A stack of five layers of electrons

Fermions with the Coulomb interaction fill parallel planes, each with density 1/(πr_s²) and a neutralizing background in that plane, with no tunnelling. In Hartree units, we bound the ground-state energy per particle, ε, for d = 10, 20 and 40.

Layer | Height z | Charge | r_s | Flavours | Principal masses
1 | 0 | −1 | 20 | 4 | 1
2 | d | −1 | 30 | 2 | 1, 9
3 | 2d | −1 | 20 | 2 | 5, 25
4 | 4d | −1 | 30 | 6 | 0.5
5 | 5d | −1 | 15 | 1 | 1, 5

Bounds on ε are rounded outwards (lower ones down, upper ones up). Gaps and the trial's gain come from the printed numbers.

A layer with ν flavours has kinetic energy at least t = 1/(ν m r_s²), and its Fermi sea has the exchange energy −8/(3π√ν r_s), with m the masses' geometric mean and exchange reduced by the ellipse. From above, each layer is independently a sea, a polarized sea or a crystal (a polarized determinant of Gaussians on a triangular lattice). Let x be its share of the particles.

Layer | Share x | t | Exchange | Best state | Kinetic | Potential
1 | 9/42 | 0.000625 | −0.0212 | crystal | 0.00592 | −0.05065
2 | 4/42 | 0.000185 | −0.0186 | crystal | 0.00202 | −0.03470
3 | 9/42 | 0.000112 | −0.0288 | crystal | 0.00187 | −0.05365
4 | 4/42 | 0.000370 | −0.0116 | crystal | 0.00445 | −0.03313
5 | 16/42 | 0.00199 | −0.0544 | crystal | 0.00631 | −0.06753
So Σxt = 0.00097 and ε ≤ −0.0498.

From below (Onsager, Lieb–Narnhofer), smear each charge of layer i, and its background, over a ball of radius Rᵢ, and let zᵢⱼ be the layers' distances. By Newton's theorem that can only lower repulsion. The smeared energy is positive, once the self-energies 3x/(5R) are added. A sheet's potential is −2πn|z|, so unsmearing the backgrounds costs xᵢ⟨|zᵢⱼ + h − h′| − zᵢⱼ⟩/r_s,j² for each ordered pair of layers, h and h′ being heights in their balls. Within a layer that's 18xR/(35r_s²). For hollow shells 3/5 and 18/35 become 1/2 and 2/3.

d = 10 | 1 | 2 | 3 | 4 | 5
R | 17.7 | 16.4 | 17.4 | 16.4 | 15.1
R/r_s | 0.89 | 0.55 | 0.87 | 0.55 | 1.0
self-energy | 0.00726 | 0.00348 | 0.00739 | 0.00348 | 0.01514
own background | 0.00488 | 0.00089 | 0.00479 | 0.00089 | 0.01315
The overlap 4–5 (16.4 + 15.1 > 10) costs 0.00140, 1–2 (17.7 + 16.4 > 10) costs 0.00099, 2–3 (16.4 + 17.4 > 10) costs 0.00097, 1–3 (17.7 + 17.4 > 20) costs 0.00024 and 3–4 (17.4 + 16.4 > 20) costs 0.00008. The remaining overlaps 2–4 and 3–5 together cost less than 0.00001. So ε ≥ 0.00097 − 0.03675 − 0.02460 − 0.00369, which certifies −0.0641.

d = 20 | 1 | 2 | 3 | 4 | 5
R | 20.3 | 21 | 20.3 | 22.4 | 15.8
R/r_s | 1.0 | 0.70 | 1.0 | 0.75 | 1.1
self-energy | 0.00633 | 0.00272 | 0.00633 | 0.00255 | 0.01447
own background | 0.00559 | 0.00114 | 0.00559 | 0.00122 | 0.01376
The overlap 4–5 (22.4 + 15.8 > 20) costs 0.00035, 1–2 (20.3 + 21 > 20) costs 0.00029 and 2–3 (21 + 20.3 > 20) costs 0.00029. The remaining overlaps 1–3 and 3–4 together cost less than 0.00001. So ε ≥ 0.00097 − 0.03240 − 0.02730 − 0.00094, which certifies −0.0597.

d = 40 | 1 | 2 | 3 | 4 | 5
R | 21.5 | 30.7 | 21.5 | 31.8 | 16.2
R/r_s | 1.1 | 1.0 | 1.1 | 1.1 | 1.1
self-energy | 0.00598 | 0.00186 | 0.00598 | 0.00180 | 0.01411
own background | 0.00592 | 0.00167 | 0.00592 | 0.00173 | 0.01411
The overlaps 1–2, 2–3 and 4–5 together cost 0.00002. So ε ≥ 0.00097 − 0.02973 − 0.02935 − 0.00002, which certifies −0.0582.

ε ≥ | d = 10 | d = 20 | d = 40
equal shells | −0.0671 (R = 13.1) | −0.0628 (R = 14.8) | −0.0621 (R = 15.9)
unequal shells | −0.0669 | −0.0622 | −0.0605
unequal balls | −0.0641 | −0.0597 | −0.0582
best gap/0.0508, the trial's gain over Σxt | 28% | 19% | 17%